Anderson's cluster bound for the quantum Blume–Capel model on the infinite pyrochlore lattice

Each site is bonded to its six nearest neighbours. For spins 1, H = Σ J SᵢᶻSⱼᶻ + Σ D (Sᵢᶻ)² − Σ h Sᵢˣ. Enclose the ground-state energy per site, e₀, for
  (a) J = −1; D = 6; h = 9
  (b) J = −1; D = 2; h = 8
  (c) J = −1; D = 1; h = 3

Bounds are rounded outwards (lower ones down, upper ones up). Percentages come from the rounded numbers as printed.

(a) The lattice contains a tetrahedron, with bonds 1–2, 1–3, 1–4, 2–3, 2–4, 3–4. Let K be the same model on this cluster, with J = −2; D = 6; h = 9. Its couplings total ΣJ = −12, ΣD = 24, Σh = 36, which is what H has for 4 sites, counting half of each bond at a site. The lattice's symmetries reach every site and every bond, so all copies of K add up to a multiple of H. Hence e₀ is at least K's lowest level divided by that number of sites.

To avoid roots, write each coefficient as ψ times √2 for every site with Sᶻ = 0. No off-diagonal element is positive, so by Perron–Frobenius some ground state is nonnegative and has every symmetry. Up to the site permutations (1 2 3 4) and (1 2), and flipping all spins, the amplitudes (with their weights) are ψ₁ on ↑↑↑↑ (2), ψ₂ on ↑↑↑0 (16), ψ₃ on ↑↑↑↓ (8), ψ₄ on ↑↑00 (48), ψ₅ on ↑↑0↓ (48), ψ₆ on ↑↑↓↓ (6), ψ₇ on ↑000 (64), ψ₈ on ↑00↓ (48), ψ₉ on 0000 (16). The weight w counts the configurations that share an amplitude, times 2 for each site with Sᶻ = 0. K is symmetric for the squared norm Σ wψ², and ⟨K⟩ = Σ wψ(Kψ)/Σ wψ². On the amplitudes, K acts as
  (Kψ)₁ = 12ψ₁ − 36ψ₂
  (Kψ)₂ = −(9/2)ψ₁ + 12ψ₂ − (9/2)ψ₃ − 27ψ₄
  (Kψ)₃ = −9ψ₂ + 24ψ₃ − 27ψ₅
  (Kψ)₄ = −9ψ₂ + 10ψ₄ − 9ψ₅ − 18ψ₇
  (Kψ)₅ = −(9/2)ψ₃ − 9ψ₄ + 20ψ₅ − (9/2)ψ₆ − 18ψ₈
  (Kψ)₆ = −36ψ₅ + 28ψ₆
  (Kψ)₇ = −(27/2)ψ₄ + 6ψ₇ − (27/2)ψ₈ − 9ψ₉
  (Kψ)₈ = −18ψ₅ − 18ψ₇ + 14ψ₈
  (Kψ)₉ = −36ψ₇
For any positive ψ, the lowest level is a weighted average of the entry-by-entry ratios Kψ/ψ, as the overlap of ψ with that nonnegative ground state shows. So the least ratio is a lower bound (Barta). ψ = (43, 45, 26, 52, 32, 22, 66, 44, 91) gives Kψ = (−1104, −2349/2, −645, −1361, −836, −536, −1719, −1148, −2376), so e₀ ≥ (−1361/52)/4 = −1361/208 ≥ −6.5433.

For an upper bound, give every site the unnormalized amplitudes (3, 4√2, 3) on ↑, 0, ↓, with ⟨Sᶻ⟩ = 0, ⟨(Sᶻ)²⟩ = 9/25 and ⟨Sˣ⟩ = 24/25. With 3 bonds per site, e₀ ≤ 6·(9/25) − 9·(24/25) = −6.48.

Hence −6.5433 ≤ e₀ ≤ −6.48, a gap of 0.60% of the trial energy's depth below the spectrum's mean (at 4).

(b) The lattice contains a tetrahedron, with bonds 1–2, 1–3, 1–4, 2–3, 2–4, 3–4. Let K be the same model on this cluster, with J = −1; D = 1; h = 4. Its couplings total ΣJ = −6, ΣD = 4, Σh = 16, which is what H has for 2 sites.

Now
  (Kψ)₁ = −2ψ₁ − 16ψ₂
  (Kψ)₂ = −2ψ₁ − 2ψ₃ − 12ψ₄
  (Kψ)₃ = −4ψ₂ + 4ψ₃ − 12ψ₅
  (Kψ)₄ = −4ψ₂ + ψ₄ − 4ψ₅ − 8ψ₇
  (Kψ)₅ = −2ψ₃ − 4ψ₄ + 4ψ₅ − 2ψ₆ − 8ψ₈
  (Kψ)₆ = −16ψ₅ + 6ψ₆
  (Kψ)₇ = −6ψ₄ + ψ₇ − 6ψ₈ − 4ψ₉
  (Kψ)₈ = −8ψ₅ − 8ψ₇ + 3ψ₈
  (Kψ)₉ = −16ψ₇
ψ = (93, 71, 44, 62, 43, 34, 61, 48, 69) gives Kψ = (−1322, −1018, −624, −882, −616, −484, −875, −688, −976), so e₀ ≥ (−875/61)/2 = −875/122 ≥ −7.1722.

For an upper bound, give every site the unnormalized amplitudes (4, 4√2, 3) on ↑, 0, ↓, with ⟨Sᶻ⟩ = 7/57, ⟨(Sᶻ)²⟩ = 25/57 and ⟨Sˣ⟩ = 56/57. With 3 bonds per site, e₀ ≤ −3·(7/57)·(7/57) + 2·(25/57) − 8·(56/57) = −2537/361 ≤ −7.0277.

Hence −7.1722 ≤ e₀ ≤ −7.0277, a gap of 1.7% of the trial energy's depth below the spectrum's mean (at 4/3).

(c) The lattice contains a tetrahedron, with bonds 1–2, 1–3, 1–4, 2–3, 2–4, 3–4. Let K be the same model on this cluster, with J = −2; D = 1; h = 3. Its couplings total ΣJ = −12, ΣD = 4, Σh = 12, which is what H has for 4 sites.

Now
  (Kψ)₁ = −8ψ₁ − 12ψ₂
  (Kψ)₂ = −(3/2)ψ₁ − 3ψ₂ − (3/2)ψ₃ − 9ψ₄
  (Kψ)₃ = −3ψ₂ + 4ψ₃ − 9ψ₅
  (Kψ)₄ = −3ψ₂ − 3ψ₅ − 6ψ₇
  (Kψ)₅ = −(3/2)ψ₃ − 3ψ₄ + 5ψ₅ − (3/2)ψ₆ − 6ψ₈
  (Kψ)₆ = −12ψ₅ + 8ψ₆
  (Kψ)₇ = −(9/2)ψ₄ + ψ₇ − (9/2)ψ₈ − 3ψ₉
  (Kψ)₈ = −6ψ₅ − 6ψ₇ + 4ψ₈
  (Kψ)₉ = −12ψ₇
ψ = (60, 20, 6, 9, 4, 3, 6, 4, 6) gives Kψ = (−720, −240, −72, −108, −89/2, −24, −141/2, −44, −72), so e₀ ≥ (−12)/4 = −3.

For an upper bound, give every site the unnormalized amplitudes (9, 3√2, 1) on ↑, 0, ↓, with ⟨Sᶻ⟩ = 4/5, ⟨(Sᶻ)²⟩ = 41/50 and ⟨Sˣ⟩ = 3/5. With 3 bonds per site, e₀ ≤ −3·(4/5)·(4/5) + 41/50 − 3·(3/5) = −29/10 = −2.9.

Hence −3 ≤ e₀ ≤ −2.9, a gap of 2.8% of the trial energy's depth below the spectrum's mean (at 2/3).